Two-dimensional OHe⁹⁺ at a bond length of 0.04: a lower bound from the local energy, built term by term

An electron moves in the xz plane around two fixed nuclei on the z axis: A, of charge 8, at z = −0.02, and B, of charge 2, at z = 0.02. Its distances are a from A and b from B. E is the ground-state energy. In atomic units, without the constant Coulomb energy between A and B,
  H = −∇²/2 + V, with V = −8/a − 2/b.
A large variational calculation gives E ≈ −175.252 (computed), and the continuum starts at 0. The task is to prove a lower bound without a basis set.

Use the elliptic coordinates λ = 25(a + b) and μ = 25(a − b), and let p = λ² − μ², so that λ ≥ 1, −1 ≤ μ ≤ 1 and V = 300μ/p − 500λ/p. The lowest state is unique and has no nodes, so it is a function of λ and μ. With Δ = ∇²,
  |∇λ|² = 2500(λ² − 1)/p, |∇μ|² = 2500(1 − μ²)/p, ∇λ·∇μ = 0, Δλ = 2500λ/p, Δμ = −2500μ/p.

The local energy of φ = exp(−S) is
  W = Hφ/φ = V + ΔS/2 − |∇S|²/2.
For any state ψ of this form, integration by parts gives ⟨ψ|H − W|ψ⟩ = ∫|∇ψ − ψ∇φ/φ|²/2 ≥ 0, so E ≥ inf W (Barta's inequality). Here S must be finite inside the region. It may have cusps, but no kink across a line, which would add a delta function to W. W is concave in the coefficients of S, so optimizing them is a convex problem with one constraint for each configuration, and only a few constraints are active. Adding a multiple of f to S changes W at the rate Δf/2 − ∇S·∇f. It can raise the best bound by at most its coefficient times the sum of these rates, weighted by the active constraints' Lagrange multipliers. Limits are for ε → 0⁺. Where W diverges, the constraint is that its leading coefficient is not negative, and the rates are those of that coefficient. The rates use the printed coefficients. Multipliers and optimized values are only computed. The multipliers add up to 1, apart from those where W diverges, and negligible ones are left out. “Proved” means that W ≥ the bound, with its denominators cleared, was verified rigorously for all configurations by Bernstein subdivision. Proved bounds are rounded down, and the gaps and their percentages come from the bounds and E as printed.

Start with S = αλ + βμ, for which
  W = −1250α²(λ² − 1)/p − 1250β²(1 − μ²)/p + 250(5α − 2)λ/p + 50(6 − 25β)μ/p.
With β = 0.24 and α = 0.4, E ≥ −200 is proved, which leaves a gap of 25 to the computed E.
At the optimum, the active constraints are:
  (1) λ = 6, μ = 1 (on the axis, 0.10 from B): W = −1250α² + 1500α/7 − 250β/7 − 540/7, multiplier 1
  (2) λ = 1, μ = ε − 1 (at A): εW → 625α + 625β − 400, multiplier 0.66
  (3) λ = 1 + ε, μ = 1 (at B): εW → 625α − 625β − 100, multiplier 0.6
Constraint (1) lies on μ = 1, where
  W = −1250α² + 50(6 − 25β)/(λ² − 1) + 250(5α − 2)λ/(λ² − 1).

Each new term comes from a scan of simple ones, with constants sized from the variational wave function. Every candidate in turn is added, with all the coefficients roughly optimized, and one is picked by how much of the gap it closes, with a penalty for a long Δf. The other candidates shown are sampled afterwards, favouring those that gain, but leaving out any that beat it or nearly tie. Pairs of the candidates shown are tried too, though some may be skipped. A pair is kept only if it looks clearly better than those tried that include the term picked and have no tiny coefficient. The search also tries dropping a term that it added earlier, or changing any constant in it. These tries are reported only when they are adopted.

Round 1. About 40 candidates are tried for a term γf, including these:
  f = μ²/(2 + μ²), Δf = (5000(1 − 2μ²)/(2 + μ²) + 5000(6μ⁴ − 5μ²)/(2 + μ²)² + 20000(μ⁴ − μ⁶)/(2 + μ²)³)/p.
  f = μ/λ, Δf = −5000μ/(λ³p).
  f = μ²/λ, Δf = 2500(2/λ − 2μ²/λ³ − 3μ²/λ)/p.
  f = ln(4 − μ), Δf = (2500μ/(4 − μ) − 2500(1 − μ²)/(4 − μ)²)/p.
With all the coefficients optimized again:
  f | rates at (1), (2), (3) | weighted sum | best γ | bound
  μ²/(2 + μ²) | −16, −280, −280 | −370 | −0.062 | −185.4
  μ/λ | 27, 1300, −1300 | 110 | no gain (meaning under about 1% of what is left to gain)
  μ²/λ | 21, −1900, −1900 | −2400 | −0.035 | −194.1
  ln(4 − μ) | 12, −130, 210 | 52 | 0.69 | −179.7
Keep ln(4 − μ), so that S = αλ + βμ + γ ln(4 − μ).
With γ = 0.7, β = 0.419 and α = 0.368, E ≥ −179.8 is proved, which leaves a gap of 4.5.
At the optimum, the active constraints are:
  (1) λ = 1.89, μ = 0.43 (0.029 from B): multiplier 0.62
  (2) λ = 1.9, μ = −1 (on the axis, 0.018 from A): multiplier 0.38
Constraint (2) lies on μ = −1, where
  W = −1250α² + 50(25β − 5γ − 6)/(λ² − 1) + 250(5α − 2)λ/(λ² − 1).

Round 2. About 40 candidates are tried for a term δf, including these:
  f = ln(10 + λ), Δf = (2500λ/(10 + λ) − 2500(λ² − 1)/(10 + λ)²)/p.
  f = ln(1 + λ), Δf = (2500λ/(1 + λ) − 2500(λ² − 1)/(1 + λ)²)/p.
  f = μ²/λ.
  f = λ², Δf = 5000(2λ² − 1)/p. It makes ε²W → −5000δ² at λ = 1/ε + 1, μ = 0, so δ = 0.
  f = 1/λ², Δf = 5000(2/λ² − 3/λ⁴)/p.
  f = λμ², Δf = 2500λ(2 − 3μ²)/p.
  f = 1/λ, Δf = 2500(1/λ − 2/λ³)/p.
With all the coefficients optimized again:
  f | rates at (1), (2) | weighted sum | best δ | bound
  ln(10 + λ) | −6.8, −9.7 | −7.9 | −0.13 | −178.7
  ln(1 + λ) | −110, −150 | −130 | −0.025 | −176.5
  μ²/λ | 240, −140 | 96 | 0.0029 | −179.4
  1/λ² | 450, 580 | 500 | 0.0030 | −178.4
  λμ² | 660, −1800 | −270 | −0.0026 | −179.3
  1/λ | 280, 370 | 310 | 0.0067 | −177.9
Keep ln(1 + λ), so that S = αλ + βμ + γ ln(4 − μ) + δ ln(1 + λ).
With δ = −0.025, γ = 0.67, β = 0.412 and α = 0.3745, E ≥ −176.56 is proved, which leaves a gap of 1.3.
At the optimum, the active constraints are:
  (1) λ = 2.7, μ = −1 (on the axis, 0.034 from A): multiplier 0.55
  (2) λ = 2.77, μ = 0.43 (0.047 from B): multiplier 0.31
  (3) λ = 1, μ = 0.43 (between A and B, 0.011 from B): multiplier 0.14
  (4) λ = 1, μ = ε − 1 (at A): εW → 625α + 625β − 125γ + 625δ/2 − 400, multiplier 0.17
Constraint (3) lies on λ = 1, where
  W = 125(10α + 5δ − 4)/(1 − μ²) + 50(6 − 25β)μ/(1 − μ²) + 1250γμ/((1 − μ²)(4 − μ)) − 1250γ/(4 − μ)² − 1250(β − γ/(4 − μ))².

Round 3. About 35 candidates are tried for a term ηf, including these:
  f = ln(2 − μ), Δf = (2500μ/(2 − μ) − 2500(1 − μ²)/(2 − μ)²)/p.
  f = 1/λ².
  f = ln(30 + λ² − μ²), Δf = (10000(λ² − μ² − λ⁴ + μ⁴)/(30 + λ² − μ²)² − 10000(1 − λ² − μ²)/(30 + λ² − μ²))/p.
  f = μ²/λ.
  f = ln(1 + λ − μ), Δf = 2500/((1 + λ − μ)²(λ − μ)).
  f = μ³, Δf = 7500(2μ − 3μ³)/p.
  f = μ²/(10 + λ), Δf = (5000(1 − 2μ²)/(10 + λ) − 2500λμ²/(10 + λ)² + 5000μ²(λ² − 1)/(10 + λ)³)/p.
With all the coefficients optimized again:
  f | rates at (1), (2), (3), (4) | weighted sum | best η | bound
  ln(2 − μ) | −66, 29, 270, −210 | −25 | −0.047 | −175.52
  1/λ² | 180, 150, −3100, −1300 | −510 | −0.00017 | −176.46
  ln(30 + λ² − μ²) | −4.8, −22, 51, 83 | 12 | 0.011 | −176.42
  μ²/λ | 32, 85, 1200, −1900 | −110 | no gain
  ln(1 + λ − μ) | −180, −179, 1250, 0 | 21 | no gain
  μ³ | 600, 280, 2500, 1900 | 1100 | 0.00093 | −175.81
  μ²/(10 + λ) | −28, 13, 130, −120 | −14 | −0.078 | −175.91
Keep ln(2 − μ), so that S = αλ + βμ + γ ln(4 − μ) + δ ln(1 + λ) + η ln(2 − μ).
With η = −0.047, δ = −0.0264, γ = 0.831, β = 0.43023 and α = 0.37351, E ≥ −175.54 is proved, which leaves a gap of 0.29.
At the optimum, the active constraints are:
  (1) λ = 2.73, μ = 0.1 (0.053 from B): multiplier 0.84
  (2) λ = 2.7, μ = −1 (on the axis, 0.034 from A): multiplier 0.09
  (3) λ = 1, μ = 0.1 (between A and B, 0.018 from B): multiplier 0.07
  (4) λ = 1, μ = ε − 1 (at A): εW → 625α + 625β − 125γ + 625δ/2 − 625η/3 − 400, multiplier 0.28
  (5) λ = 1 + ε, μ = 1 (at B): εW → 625α − 625β + 625γ/3 + 625δ/2 + 625η − 100, multiplier 0.09

Round 4. About 30 candidates are tried for a term ζf, including these:
  f = μ³.
  f = ln(λ² + μ²), Δf = 10000/(λ² + μ²)².
  f = ln(30 + λ² − μ²).
  f = μ⁵, Δf = 12500(4μ³ − 5μ⁵)/p.
  f = λ/(1 + λ), Δf = −2500(λ − 2)/((1 + λ)²(λ² − μ²)).
  f = μ²/λ.
  f = λμ².
With all the coefficients optimized again:
  f | rates at (1), (2), (3), (4), (5) | weighted sum | best ζ | bound
  μ³ | 97, 600, 730, 1900, −1900 | 550 | 0.00025 | −175.452
  ln(λ² + μ²) | −490, −520, 4800, 0, 0 | −120 | no gain
  ln(30 + λ² − μ²) | −22, −4.3, 5.5, 83, 83 | 12 | 0.011 | −175.456
  μ⁵ | 3.3, 990, 25, 3100, −3100 | 680 | 0.000030 | −175.511
  λ/(1 + λ) | −66, −77, 320, 160, 160 | 19 | 0.0066 | −175.417
  μ²/λ | 120, 32, 2300, −1900, −1900 | −440 | no gain
  λμ² | 850, −1500, 2400, −630, −630 | 510 | no gain
Keep λ/(1 + λ), so that S = αλ + βμ + γ ln(4 − μ) + δ ln(1 + λ) + η ln(2 − μ) + ζλ/(1 + λ).
With ζ = 0.007, η = −0.047, δ = −0.0316, γ = 0.83, β = 0.43 and α = 0.37441, E ≥ −175.419 is proved, which leaves a gap of 0.17.

In all, S = 0.37441λ + 0.43μ + 0.83 ln(4 − μ) − 0.0316 ln(1 + λ) − 0.047 ln(2 − μ) + 0.007λ/(1 + λ)
gives E ≥ −175.419. The gap is 0.67% of the first one, and 0.095% of the binding energy. Optimized, all the terms give −175.417, and leaving out one that was added earlier would give:
  without ln(4 − μ): −180.8
  without ln(1 + λ): −176.12
  without ln(2 − μ): −176.42